Weighted cluster bounds for the Hubbard model on the plaquette ladder at n = 1

Spin-½ electrons move on an infinite one-dimensional lattice with sites A, B, C and D in each cell. Each cell's bonds, with the far end's cell offset in brackets, are of three types:
  α (in plaquettes): A–B, C–D, with t = 1
  β (in plaquettes): A–C, B–D, with t = 1
  γ (between plaquettes): B–A(1), D–C(1), with t = 0.7
Each site has three bonds.

  H = −Σ_bonds t T_ij + Σ_sites (U/2) q_i²,

with T_ij = Σ_σ (c†_iσ c_jσ + h.c.) and q_i = n_i − 1. Here U = 6. There is n = 1 electron per site, and e is the ground-state energy per site. How well do clusters of 2 to 8 sites, and stars, bound e from below?

Bounds are rounded outwards (lower ones down, upper ones up), and levels are rounded down unless marked “about”. Unless stated otherwise, gaps and percentages come from the printed numbers.

Single bonds. Sharing each site's terms equally among its bonds writes H as a sum of two-site operators h.
  α, 2 per cell: h = −T_12 + (q_1² + q_2²). With N = 0 to 4 electrons the lowest levels are 2, 0, 1 − √5 ≥ −1.2361, 0 and 2.
  β, 2 per cell: the same h as α.
  γ, 2 per cell: h = −0.7 T_12 + (q_1² + q_2²). The levels are 2, 0.3, 1 − 0.2√74 ≥ −0.7205, 0.3 and 2.
The minima add, so e ≥ [2 × (−1.2361) + 2 × (−1.2361) + 2 × (−0.7205)]/4 ≥ −1.5964.

Stars. Give each site its own terms and half of each of its bonds. Its neighbours then enter through a single orbital 2, with hopping ½√(Σt²).
  Σt² = 2 × 1² + 0.7², so h = −√0.6225 T_12 + 3 q_1², with lowest levels 3, 1.5 − 0.05√1149 ≥ −0.1949, 1.5 − 0.1√474 ≥ −0.6772, 1.5 − 0.05√1149 ≥ −0.1949 and 3 for N = 0 to 4.
So e ≥ 4 × (−0.6772)/4 = −0.6772.

Upper bounds come from trial states. Uncorrelated sites, filled at random so as to minimize just the on-site terms, have energy 0. A Hartree–Fock state (local spins up to 0.44, hardly any net spin) gives e ≤ −0.3858. Matrix-product states of bond dimension 16, 40 and 100 give e ≤ −0.4429, −0.4581 and −0.4586. A gap is the distance from a lower bound to −0.4586, relative to the energy 0.4586 gained over the uncorrelated sites.

Anderson's clusters. Averaging a ground state over the lattice's symmetries keeps its energy and gives equivalent terms equal means. All sites are equivalent. So if a cluster operator h has the same total coefficient, for each type of term, as one cell of H, then 4e = ⟨h⟩, which is at least the lowest level λ of h over all sectors of particle number and Sᶻ. Particle–hole symmetry makes a chemical potential unnecessary. A cluster's means refer to the lowest state of h, or to a mixture if there are several. Several clusters (I, II, …) may share h, and then their λ add. In equal sharing, each of them counts once for every symmetric copy that it has per cell. The table gives the lower bound on e when each total is shared equally, and when the shares are optimized. Sites are named by position, so B1 is site B of cell 1.
row | sites | shape | bonds | largest sector | equal weights | optimized | gap | seconds
(a) | A0 B0 C0; B0 D0 A1 | path; path | 1α 1β; 1β 1γ | 9 | −1.1161 | −0.9467 | 106% | 0.1
(b) | A0 B0 D0 A1 | star | 1α 1β 1γ | 36 | −0.8459 | −0.6569 | 43% | <0.1
(c) | A0 B0 C0 D0 A1 | 4-ring, one dangling site | 2α 2β 1γ | 100 | −0.7051 | −0.5885 | 28% | 0.2
(d) | A0 B0 C0 D0 A1 C1 | two 4-rings | 2α 3β 2γ | 400 | −0.6304 | −0.5373 | 17% | 0.3
(e) | A0 B0 C0 D0 A1 B1 C1 | two 4-rings, one dangling site | 3α 3β 2γ | 1225 | −0.5838 | −0.5115 | 12% | 2
(f) | A0 B0 C0 D0 A1 B1 C1 D1 | three 4-rings | 4α 4β 2γ | 4900 | −0.5660 | −0.4854 | 5.8% | 4
Optimized, (d) with 6 sites beats every equal-weight row.

Number the sites as listed, from 1. Row (a) has bonds α 12, β 13 in I and β 12, γ 13 in II. Its optimized weights round to
  h on I = −2 T_12 − 1.18 T_13 + 5.45 q_1² + 1.69 q_2² − 0.09 q_3².
  h on II = −0.82 T_12 − 1.4 T_13 + 3.82 q_1² − 0.06 q_2² + 1.19 q_3².
With 0, 1, 2, … electrons the lowest levels are about 7.05, 0.56, −2.232, −2.232, −2.232, 0.56, 7.05 on I; 4.95, 0.40, −1.554, −1.555, −1.554, 0.40, 4.95 on II. The proved minima give e ≥ [−2.2325 − 1.5546]/4 ≥ −0.9468. A separate certificate, not shown, has less rounded coefficients, and its own minima over all particle numbers give −0.9467.

Row (c) has bonds α 12 34, β 13 24, γ 25. Its optimized weights round to
  h = −1.57 T_12 − 0.43 T_34 − 0.43 T_13 − 1.57 T_24 − 1.4 T_25 + 1.18 q_1² + 8.46 q_2² + 0.58 q_3² + 1.18 q_4² + 0.6 q_5².
The levels are about 12.00, 2.70, −0.10, −1.02, −1.83, −2.354, −1.83, −1.02, −0.10, 2.70, 12.00. The proved minimum gives e ≥ −2.3537/4 ≥ −0.5885.

Row (d) has bonds α 12 34, β 13 24 56, γ 25 46. Its optimized weights round to
  h = −2(T_12 + T_34)/2 − 0.44 T_13 − 1.47 T_24 − 0.09 T_56 − 1.4(T_25 + T_46)/2 + 2.29(q_1² + q_3²)/2 + 9.44(q_2² + q_4²)/2 + 0.27(q_5² + q_6²)/2.
The levels are about 12.00, 5.53, 0.93, −0.39, −1.65, −1.92, −2.149, −1.92, −1.65, −0.39, 0.93, 5.53, 12.00. The proved minimum gives e ≥ −2.1491/4 ≥ −0.5373.

Row (f) has bonds α 12 34 56 78, β 13 24 57 68, γ 25 47. In its certificate, h is the sum over rows of the coefficient times the average of the operators.
operators | equal share | mean at equal shares (uncertified) | optimized coefficient, rounded
T_ij on β bonds, total −2:
  T_13, T_68 | 1/2 | 0.94 | −0.26
  T_24, T_57 | 1/2 | 0.34 | −1.74
q_i², total 12:
  q_1², q_3², q_6², q_8² | 1/2 | 0.11 | 0.47
  q_2², q_4², q_5², q_7² | 1/2 | 0.17 | 11.53
The terms that leave no choice add −2(T_12 + T_34 + T_56 + T_78)/4 − 1.4(T_25 + T_47)/2.
The levels are about 12.00, 7.49, 3.56, 1.15, −1.06, −1.33, −1.67, −1.79, −1.942, −1.79, −1.67, −1.33, −1.06, 1.15, 3.56, 7.49, 12.00. The proved minimum gives e ≥ −1.9416/4 = −0.4854. Equal weights let ⟨T_13⟩ exceed ⟨T_24⟩ by 0.60, and the optimum brings both to about 0.58.

Reweighting (f) gains 0.0806, or 75% of its gap at equal weights. By the unrounded bounds of separate runs, reweighting only T_ij gives 26% of that gain and only q_i² gives 10%.

The gap 0.0268 of (f) splits among the terms of H by the difference of their uncertified means:
term | coefficient per site | mean in the bound | in the best trial state | part of the gap
T_ij on α bonds | −0.5 | 0.78828 | 0.70346 | 0.0424
T_ij on β bonds | −0.5 | 0.58481 | 0.63286 | −0.0240
T_ij on γ bonds | −0.35 | 0.50549 | 0.36167 | 0.0503
q_i² | 3 | 0.12602 | 0.11204 | −0.0419

Result: −0.4854 ≤ e ≤ −0.4586, a gap of 5.8%. The lower bound comes from row (f), as worked above. The best mean-field energy found, −0.3858, is too high by 0.0728 to 0.0996.